Ground-state energy of soft matter in 8 dimensions with the flat-topped repulsion exp(−(r/1.14)⁴)

Identical classical particles lie in 8 dimensions at mean density 1, with the pair energy v(r) = exp(−(r/1.14)⁴). They may coincide. Bound e₀, the infimum of the energy per particle e over all periodic configurations, with any cell and any number of particles in it.

Bounds are rounded outwards (lower ones down, upper ones up). Unless stated otherwise, gaps come from the printed bounds, and shares of the gap are rounded so that they add up.

Poisson summation gives, for any smooth and rapidly falling radial h,
e = [ĥ(0) − h(0)]/2 + ½ Σ n (v − h)(r) + ½ Σ m ĥ(k),
where n is the mean number of partners at distance r, m ≥ 0 is the Bragg intensity at |k| > 0 (1 for each reciprocal vector of a lattice), and transforms use exp(−2πik·x). The first term is Cohn and Kumar's bound if h ≤ v and ĥ ≥ 0. Numerically v̂(0) = 23.16, and v̂ dips to −0.086 at k = 1.07, so h = v isn't allowed. The E₈ crystal has its first Bragg shell at 1.414, and putting that at the dip would take (1.414/1.07)⁸ = 9.3 particles per site.

The best trial crystal from a wider scan, and four of its rivals, with each pair on a site costing v(0) = 1. Both v and e use the unrounded r, and e covers all shells, with the tail bounded.
crystal | per site | first three r (n) on other sites | v(r) | e, at most
E₈ | 7 | 1.804 (1680), 2.551 (15120), 3.124 (47040) | 0.00190, 1.3×10⁻¹¹, <10⁻¹² | 4.595861
E₈ | 6 | 1.769 (1440), 2.502 (12960), 3.064 (40320) | 0.00302, 8.4×10⁻¹¹, <10⁻¹² | 4.6773
E₈ | 8 | 1.834 (1920), 2.594 (17280), 3.177 (53760) | 0.00123, 2.3×10⁻¹², <10⁻¹² | 4.6834
E₈ | 9 | 1.861 (2160), 2.632 (19440), 3.224 (60480) | 0.000821, <10⁻¹², <10⁻¹² | 4.887
E₈ | 5 | 1.729 (1200), 2.446 (10800), 2.995 (33600) | 0.00501, 6.3×10⁻¹⁰, <10⁻¹² | 5.008

A certificate of degree 3. With x = 0.6πr² and y = πk²/0.6, the transform takes x, x², x³ times e⁻ˣ to 4 − y, 20 − 10y + y², 120 − 90y + 18y² − y³ times 0.6^(−4) e⁻ʸ. So
h = (0.997 + 0.154x + 0.0613x² − 0.0147x³) e⁻ˣ has
ĥ = 0.6^(−4) (1.075 + 0.556y − 0.2033y² + 0.0147y³) e⁻ʸ.
Interval arithmetic proves h ≤ v and ĥ ≥ 0. It's nearly tight at r = 0 (v = 1.000, h = 0.9970), r = 1.82 (v = 0.001509, h = 0.001496) and k = 1.2 (ĥ = 4.4×10⁻⁵). With ĥ(0) = 8.2948 it gives e₀ ≥ 3.64.

Higher degrees, verified in the same way, with the best of five widths. Gaps are relative to the upper bound. The shells (uncertified) are the first with a weight over 0.001 in the relaxed optimum, the cheapest n, m ≥ 0 that obey Poisson's formula to that degree. No configuration need have them.
degree | x/πr² | r (n) | k (m) | lower bound | gap | seconds (for that width)
3 | 0.6 | 0 (4.38), 1.824 (2124) | 1.201 (414) | 3.675 | 20% | 0.05
7 | 0.6 | 0 (5.65), 1.806 (1748), 2.633 (2.40×10⁴) | 1.125 (263), 1.641 (3644) | 4.424 | 3.7% | 0.07
15 | 0.6 | 0 (5.9), 1.801 (1667), 2.554 (1.56×10⁴) | 1.112 (241), 1.576 (2259) | 4.5840 | 0.26% | 0.1
27 | 0.6 | 0 (5.92), 1.801 (1661), 2.547 (1.50×10⁴) | 1.111 (240), 1.571 (2163) | 4.594906 | 0.021% | 0.4
41 | 0.6 | 0 (5.92), 1.801 (1661), 2.547 (1.49×10⁴) | 1.11 (240), 1.57 (2160) | 4.595277 | 0.013% | 0.7
So 4.595277 ≤ e₀ ≤ 4.595861.

The gap, from unrounded values, shell by shell in the best trial state:
shell | n or m | share of gap
r = 0 | 6 | 0.2%
r = 1.804 | 1680 | 53.3%
r = 2.551 | 15120 | 8.9%
k = 1.109 | 240 | 22.4%
k = 1.568 | 2160 | 7.3%
k = 1.921 | 6720 | 1.6%
Farther shells supply 6.3%.

The last h also proves e₀ ≥ 5.095277ρ − 0.5 at every density ρ. If no two particles are closer than r₀, h ≤ v is only needed beyond it, and degree 41 gives e ≥ 4.6064 for r₀ = 0.05. So no configuration that keeps all particles 0.05 apart can reach e₀.